Extinction rate of a population with splitting, hopping and coalescence

Each site of an infinite chain is empty (0) or holds a particle (1). Strings of adjacent sites change as follows:
1 → 0 at rate 1
010 → 101 at rate 0.5
10 → 01 and 01 → 10 at rate 1.5 each
11 → 10 and 11 → 01 at rate 0.75 each
Bound the gap α above the empty state: the supremum of the rates at which the mean particle number decays exponentially from every finite start.

Bounds are rounded outwards (lower ones down, upper ones up). Percentages come from the printed bounds.

Let [w] count the occurrences of a pattern w, with * for any site, and let a prime denote the expected rate of change. Empty sites can be eliminated, as in [10] = [1] − [11]. Then
[1]′ = −0.5[1] − 2.5[11] + 0.5[111]
[11]′ = −6.5[11] + 4[1*1] − 2.5[111] − 0.5[1*11] − 0.5[11*1] + [1111]
[1*1]′ = 0.5[1] + 2[11] − 9[1*1] + 4[1**1] − 0.75[1*11] − 0.75[11*1] − [1111] − 0.5[1**11] + 0.5[1*111] − 0.5[11**1] + 0.5[111*1]
[111]′ = −9[111] + 2[1*11] + 2[11*1] − 2.5[1111] − [11*11] + [11111]

Lower bounds. These equations need not close. It is enough to find a combination F, at least a multiple of the particle number, with F′ ≤ −γF in every finite configuration; then α ≥ γ.
- F = [1] has F′ = −0.5[1] − 2.5[11] + 0.5[111]. On the configurations 1, 11, 101, 111, 1001, 1011, 1101, 1111, −F′/F is 0.50, 1.75, 0.50, 2.00, 0.50, 1.33, 1.33, 2.13. In general −F′ − 0.5F = 2[11] + 0.5[011] ≥ 0, so α ≥ 0.5.
- F = 30[1] − 15[11] − 7[1*1] + 6[111] = 14[1] + 9[01] + 7[001] + [011] has F′ = −18.5[1] + 8.5[11] + 3[1*1] − 1.5[111] − 28[1**1] + 24.75[1*11] + 24.75[11*1] − 23[1111] + 3.5[1**11] − 3.5[1*111] + 3.5[11**1] − 6[11*11] − 3.5[111*1] + 6[11111]. On the configurations 1, 11, 101, 111, 1001, 1011, 1101, 1111, −F′/F is 0.62, 0.63, 0.64, 0.63, 1.08, 0.69, 0.69, 0.64. In general −F′ − 0.61F = 0.2[1] + 0.205[11] + 1.27[101] + 0.445[0110] + 21[1001] + 2.25[1011] + 3.25[1101] + 1.055[1111] + 3.5[01001] + [01011] + 3.5[10010] ≥ 0, so α ≥ 0.61.

Upper bounds. Ending the process once its particles span more than 3 sites only speeds the decay. The shapes 1, 11, 101, 111 then have the generator G = [[−1.5,0,0.5,0], [3.5,−6.5,3,0], [2,3,−9,0], [0,3.5,2.5,−9]]. The vector f = (8, 8, 5, 5) has −Gf = (9.5, 9, 5, 4.5) ≤ 1.19f, so α ≤ 1.19. Widths 2, 4, 6, 9, 12 with f optimized give 1.50, 0.993, 0.813, 0.719, 0.690 (the last in 3 s).

An F with F′ ≥ −γF likewise gives α ≤ γ. Linear programs over the patterns up to each length, verified in integers, give:
length | α ≥ | α ≤ | seconds
1 | 0.500 | 2.50 | 0.2
2 | 0.500 | 1.58 | 0.2
3 | 0.621 | 1.13 | 0.2
4 | 0.657 | 0.930 | 0.2
5 | 0.669 | 0.827 | 0.4
6 | 0.673 | 0.770 | 0.7
8 | 0.676 | 0.716 | 16

So 0.676 ≤ α ≤ 0.690, a width of 2.0% of the upper bound. Counts of single sites reach 72% of the upper bound.